Density-matrix bounds for NSN⁻ as N1–S–N2 bends, (9e, 8o)

The model geometry is C2v, with these bond lengths in Å: each N–S 1.52. Angle: N1–S–N2 139°. From there the angle N1–S–N2 is set to θ = 90°, 105°, 120°, 135°, 150°, 165° and 180°. At each point H is the Coulomb Hamiltonian of 9 electrons in the 8 natural orbitals of a ²A₁ CASSCF/cc-pVDZ solution, with 11 inner orbitals (6 a₁, 2 b₁, 3 b₂) kept full. The orbitals are instead those of ²B₂ at 90 and 105°. This finite model is defined by its integrals in double precision, and its lower bounds say nothing about the continuum.

Orbitals at 135° (C2v labels; main atomic weights):
1 (a₁): in-plane π(N–S); S 3p 49%, N 2p 45%
2 (b₂): σ(N–S); N 2p 70%, S 3p 27%
3 (b₂): nonbonding; N 2p 90%
4 (a₂): nonbonding π; N 2p 96%
5 (a₁): mixed; N 2p 81%, S 3s 9%
6 (b₁): π*(N–S); N 2p 68%, S 3p 31%
7 (a₁): σ*(N–S); N 2p 43%, S 3p 28%
8 (b₂): σ*(N–S); S 3p 47%, N 2p 28%, non-valence 13%

E(θ) is H's lowest doublet eigenvalue, in millihartree (mEh) from −506.214 hartree. The correlation energy will mean its depth below Φ, the high-spin determinant of these orbitals with most weight in that state. How do the lower bounds hold up along this path, and what do they prove about its shape?

Energy bounds are rounded outwards (lower ones down, upper ones up). The gaps and percentages that follow come from the printed numbers.

⟨H⟩ is linear in the one- and two-electron density matrices (the moments), so its minimum under conditions that every state obeys is a lower bound, here certified in interval arithmetic. The minimizing moments are called the optimum. With annihilators a, occupations n = a†a and their total N, ⟨B†B⟩ ≥ 0 for any linear combination B of monomials aa (D), a†a† (Q) or a†a (G). For aaa (T1) or a†aa (T2), the three-electron terms cancel in ⟨B†B + BB†⟩ ≥ 0. With S_z = S = 1/2, the sum rules are ⟨X(N↑ − 5)⟩ = ⟨X(N↓ − 4)⟩ = ⟨XS₊⟩ = 0 for X = 1 or a†a.

Full CI gives the trial state Ψ, which is numerically exact, so the gaps below are the lower bounds' own slack.
θ | state | natural occupations | weight of Φ | correlation energy | E ≤
90° | ²B₂ | 1.98 1.98 1.92 1.84 1.04 0.16 0.05 0.03 | 0.86 | 156 | −107.128
105° | ²B₂ | 1.98 1.98 1.92 1.86 1.05 0.14 0.04 0.03 | 0.87 | 156 | −140.470
120° | ²A₁ | 1.99 1.97 1.92 1.87 1.04 0.14 0.05 0.03 | 0.87 | 159 | −145.373
135° | ²A₁ | 1.99 1.97 1.92 1.88 1.04 0.12 0.06 0.03 | 0.88 | 159 | −159.221
150° | ²A₁ | 1.99 1.96 1.92 1.89 1.03 0.11 0.07 0.02 | 0.88 | 161 | −153.528
165° | ²A₁ | 1.98 1.96 1.91 1.89 1.02 0.11 0.10 0.02 | 0.88 | 166 | −134.410
180° | ²A₁ | 1.98 1.97 1.89 1.88 1.01 0.13 0.12 0.02 | 0.86 | 177 | −115.778

Lower bounds, with each gap as a share of the correlation energy:
θ | DQ | DQG | DQG+T1 | DQG+T1+T2
90° | −1055 (608%) | −124.38 (11%) | −117.14 (6.4%) | −108.729 (1.0%)
105° | −1126 (632%) | −158.13 (11%) | −150.57 (6.5%) | −142.043 (1.0%)
120° | −1173 (646%) | −163.87 (12%) | −156.38 (6.9%) | −146.861 (0.94%)
135° | −1209 (660%) | −175.20 (10%) | −169.15 (6.2%) | −160.414 (0.75%)
150° | −1218 (661%) | −168.80 (9.5%) | −163.18 (6.0%) | −154.677 (0.71%)
165° | −1215 (651%) | −150.31 (9.6%) | −144.39 (6.0%) | −135.683 (0.77%)
180° | −1236 (633%) | −133.12 (9.8%) | −126.55 (6.1%) | −117.284 (0.85%)
mean seconds | 0.4 | 0.7 | 1.4 | 10

Next is the DQG optimum, uncertified. An eigenvalue is the least value of a condition's mean square over B with coefficients of norm 1 (– if above −10⁻⁵). At 120° another doublet is so close that the optimum may resemble a mixture of states.
θ | DQG gap | largest difference from Ψ's occupations | T1 eigenvalue | T2 eigenvalue | gap closed by T1
90° | 17.252 | 0.046 | −0.016 | −0.017 | 42%
105° | 17.66 | 0.041 | −0.013 | −0.014 | 43%
120° | 18.497 | 0.089 | −0.011 | −0.013 | 40%
135° | 15.979 | 0.031 | −0.0079 | −0.013 | 38%
150° | 15.272 | 0.026 | −0.0079 | −0.013 | 37%
165° | 15.90 | 0.025 | −0.0096 | −0.016 | 37%
180° | 17.342 | 0.026 | −0.011 | −0.017 | 38%

At 90°, Ψ has the leading weights |22221000⟩ 0.865, |22201200⟩ 0.049, |22112100⟩ 0.028 (digits are occupations of that point's natural orbitals, in order). The DQG optimum violates T1, for example on orbitals 2 [σ(N–S)], 3, 5 [nonbonding] and 8 [σ*(N–S)]. Take B₁ = a₈↓a₅↓a₃↓ and B₂ = a₈↓a₅↓a₂↓ (braces are anticommutators).
rounded mean of | Ψ | DQG
{B₁†, B₁} = n₃↓n₅↓n₈↓ + (1−n₃↓)(1−n₅↓)(1−n₈↓) = 1 − n₃↓ − n₅↓ − n₈↓ + n₃↓n₅↓ + n₃↓n₈↓ + n₅↓n₈↓ | 0.010 | 0.014
{B₂†, B₂} = n₂↓n₅↓n₈↓ + (1−n₂↓)(1−n₅↓)(1−n₈↓) | 0.004 | 0.000
{B₁†, B₂} = [n₅↓n₈↓ − (1−n₅↓)(1−n₈↓)]a†₃↓a₂↓ = −(1 − n₅↓ − n₈↓)a†₃↓a₂↓ | 0.005 | 0.009
In the last column B₂ has a mean square of about zero, which by Cauchy–Schwarz leaves no room for such a cross term. For B = B₁ − 2B₂, ⟨B†B + BB†⟩ = 0.014 + 4×0.000 − 4×0.009 = −0.022, against 0.006 in Ψ. Alone, this 2×2 block, the better of two tried, gives E ≥ −124.28, closing 0.6% of the gap.

At 120°, where the DQG gap is largest in mEh, Ψ has the leading weights |22221000⟩ 0.871, |22112100⟩ 0.035, |22201200⟩ 0.032. The DQG optimum violates T1, for example on orbitals 2 [σ(N–S)], 3 [nonbonding], 5 [mixed] and 8 [σ*(N–S)]. Take B₁ = a₈↓a₅↓a₃↓ and B₂ = a₈↓a₅↓a₂↓.
rounded mean of | Ψ | DQG
{B₁†, B₁} = n₃↓n₅↓n₈↓ + (1−n₃↓)(1−n₅↓)(1−n₈↓) = 1 − n₃↓ − n₅↓ − n₈↓ + n₃↓n₅↓ + n₃↓n₈↓ + n₅↓n₈↓ | 0.007 | 0.010
{B₂†, B₂} = n₂↓n₅↓n₈↓ + (1−n₂↓)(1−n₅↓)(1−n₈↓) | 0.007 | 0.004
{B₁†, B₂} = [n₅↓n₈↓ − (1−n₅↓)(1−n₈↓)]a†₃↓a₂↓ = −(1 − n₅↓ − n₈↓)a†₃↓a₂↓ | −0.007 | −0.014
In the last column the cross term's size exceeds the Cauchy–Schwarz limit √(0.010×0.004) = 0.006. For B = B₁ + B₂, ⟨B†B + BB†⟩ = 0.010 + 0.004 − 2×0.014 = −0.014, against 0.000 in Ψ. Alone, this 2×2 block gives E ≥ −163.64, closing 1.2% of the gap.

That optimum also violates T2, for example on orbitals 3 [nonbonding], 4 [nonbonding π] and 6 [π*(N–S)]. Take B₁ = a†₆↑a₆↓a₃↓ and B₂ = a†₄↑a₄↓a₃↓.
rounded mean of | Ψ | DQG
{B₁†, B₁} = n₃↓(1−n₆↑)n₆↓ + (1−n₃↓)n₆↑(1−n₆↓) = n₆↑ − n₃↓n₆↑ + n₃↓n₆↓ − n₆↑n₆↓ | 0.034 | 0.044
{B₂†, B₂} = n₃↓(1−n₄↑)n₄↓ + (1−n₃↓)n₄↑(1−n₄↓) | 0.016 | 0.008
{B₁†, B₂} = [n₃↓ + (1−n₃↓)]a†₄↑a†₆↓a₆↑a₄↓ = a†₄↑a†₆↓a₆↑a₄↓ | −0.023 | −0.025
In the last column the cross term's size exceeds the Cauchy–Schwarz limit √(0.044×0.008) = 0.019. For B = B₁ + 2B₂, ⟨B†B + BB†⟩ = 0.044 + 4×0.008 − 4×0.025 = −0.024, against 0.006 in Ψ. Alone, this 2×2 block gives E ≥ −163.85, closing 0.1% of the gap.

At 135°, Ψ has the leading weights |22221000⟩ 0.880, |22201200⟩ 0.029, |22112100⟩ 0.024. The DQG optimum violates T1, for example on orbitals 2 [σ(N–S)], 3 [nonbonding], 5 [mixed] and 8 [σ*(N–S)]. Take B₁ = a₈↓a₅↓a₃↓ and B₂ = a₈↓a₅↓a₂↓.
rounded mean of | Ψ | DQG
{B₁†, B₁} = n₃↓n₅↓n₈↓ + (1−n₃↓)(1−n₅↓)(1−n₈↓) = 1 − n₃↓ − n₅↓ − n₈↓ + n₃↓n₅↓ + n₃↓n₈↓ + n₅↓n₈↓ | 0.010 | 0.014
{B₂†, B₂} = n₂↓n₅↓n₈↓ + (1−n₂↓)(1−n₅↓)(1−n₈↓) | 0.007 | 0.004
{B₁†, B₂} = [n₅↓n₈↓ − (1−n₅↓)(1−n₈↓)]a†₃↓a₂↓ = −(1 − n₅↓ − n₈↓)a†₃↓a₂↓ | 0.008 | 0.014
In the last column the cross term's size exceeds the Cauchy–Schwarz limit √(0.014×0.004) = 0.007. For B = B₁ − B₂, ⟨B†B + BB†⟩ = 0.014 + 0.004 − 2×0.014 = −0.010, against 0.001 in Ψ. Alone, this 2×2 block gives E ≥ −174.95, closing 1.6% of the gap.

That optimum also violates T2, for example on orbitals 4 [nonbonding π], 6 [π*(N–S)] and 7 [σ*(N–S)]. For B = a†₇↑a₆↓a₄↓, {B†, B} = n₄↓n₆↓(1−n₇↑) + (1−n₄↓)(1−n₆↓)n₇↑ = n₇↑ + n₄↓n₆↓ − n₄↓n₇↑ − n₆↓n₇↑ has the mean 0.001 in Ψ, but −0.002 in that optimum. Alone, this inequality gives E ≥ −175.18, closing 0.1% of the gap.

One point's lower bound and another's upper bound enclose E(180°) − E(135°), which the trial energies put at 43.443.
conditions | at least | at most | width over that
DQG | −133.12 − (−159.221) = 26.101 | −115.778 − (−175.20) = 59.422 | 77%
DQG+T1 | −126.55 − (−159.221) = 32.671 | −115.778 − (−169.15) = 53.372 | 48%
DQG+T1+T2 | −117.284 − (−159.221) = 41.937 | −115.778 − (−160.414) = 44.636 | 6.2%
DQG+T1+T2 proves that 135° is the lowest of these points in this orbital space, whereas DQG+T1 cannot rule out 150°.